Intermediate Hamiltonians for the attractive Hellmann potential in two dimensions

In the continuum in two dimensions, H = −½∇² + V(r) in atomic units, with V(r) = −(1 + e^(−0.2r))/r. Bound the lowest level E with |m| = 1, by splitting off a solvable Coulomb Hamiltonian H₀ and projecting the rest on N functions. Errors, in brackets, are relative to the binding energy.

Bounds are rounded outwards (lower ones down, upper ones up), and the Sturmians' κ and Z in the safe direction. Errors come from the printed numbers.

Write H = H₀ + W with W > 0. By Cauchy–Schwarz, W ≥ Σ|i⟩(B⁻¹)ᵢⱼ⟨j| for any N functions, where Bᵢⱼ = ⟨i|1/W|j⟩. Bazley takes H₀'s lowest eigenstates, so the levels are bounded below by those of an N×N matrix, but capped at the first level of H₀ that is left out. Ritz's upper bound uses ⟨i|W|j⟩ in place of B⁻¹. Integrals and eigenvalues are enclosed in interval arithmetic, and errors are measured from the middle of a validated node count's interval. The tables give that matrix's lowest eigenvalue, the cap, and the resulting bounds.

For |m| = 1, −0.715713954 < E < −0.715713953, and the next level is between −0.187721 and −0.187720. The base potential −2/r leaves W = 1/r − e^(−0.2r)/r. H₀'s levels begin −8/9, −0.32 and −8/49, and its first two reduced radial functions are r^(3/2) e^(−4r/3) and (1 − 8r/15)r^(3/2) e^(−4r/5). In the first, ⟨1/W⟩ ≈ 5.79669, whose inverse 0.172512 replaces ⟨W⟩ = 13784/79507 ≈ 0.173368. For N = 2, with normalized functions, B ≈ [[5.796692, −0.3190325], [−0.3190325, 7.631648]] and B⁻¹ ≈ [[0.172910, 0.00722831], [0.00722831, 0.131335]].
N | matrix's lowest | cap | lower | Ritz | lower, next level
1 | −0.716377 | −0.32 | −0.71638 (0.093%) | −0.71552 (0.027%) | −0.320 (70%)
2 | −0.716078 | −8/49 | −0.71608 (0.051%) | −0.715648 (0.0092%) | −0.18857 (0.45%)
3 | −0.716016 | −8/81 | −0.71602 (0.043%) | −0.715667 (0.0066%) | −0.18827 (0.29%)
4 | −0.715992 | −8/121 | −0.71600 (0.040%) | −0.715673 (0.0057%) | −0.18817 (0.24%)
6 | −0.715973 | −8/225 | −0.71598 (0.037%) | −0.715678 (0.0050%) | −0.18809 (0.20%)

Bound Coulomb states are not complete, but the Sturmians Sₙ, which are r^(3/2) e^(−κr) times Laguerre polynomials orthonormal in the weight 1/r, are. With a base −Z/r, they make H₀ + ½κ² diagonal, with entries κ(n + 1.5) − Z for n = 0, 1, …. Projecting W on Sₙ/r then proves E ≥ −½κ² if that diagonal plus B⁻¹ is positive, and no omitted entry is negative. Any Z ≥ 2 keeps W positive, and Z is taken about as large as the omitted entries allow. The Ritz column uses its own κ, at which −½κ² is its result. For N = 1, κ = 1.19658 and Z = 2.99 give the entries −1.19513 and 0.00145, and B⁻¹ ≈ 1.19513003 lifts the first to 3.0×10⁻⁸. For N = 2, κ = 1.1964307 and Z = 4.1 give the entries −2.30535395, −1.10892325 and 0.08750745. Then B ≈ [[0.43302824224, 0.019014624330], [0.019014624330, 0.41621861754]], and the sum [[0.0086061250, −0.10571147], [−0.10571147, 1.2984896]] has determinant 4.9×10⁻⁸.
N | κ | Z | lower | Sturmian Ritz | time
1 | 1.19658 | 2.99 | −0.71591 (0.027%) | −0.7080 (1.1%) | 70 ms
2 | 1.1964307 | 4.1 | −0.7157233 (0.0013%) | −0.71551 (0.028%) | 0.2 s
3 | 1.1964231 | 5.3 | −0.71571412 (0.000023%) | −0.7157089 (0.00071%) | 0.3 s
From below, one Sturmian beats the best result with six bound states.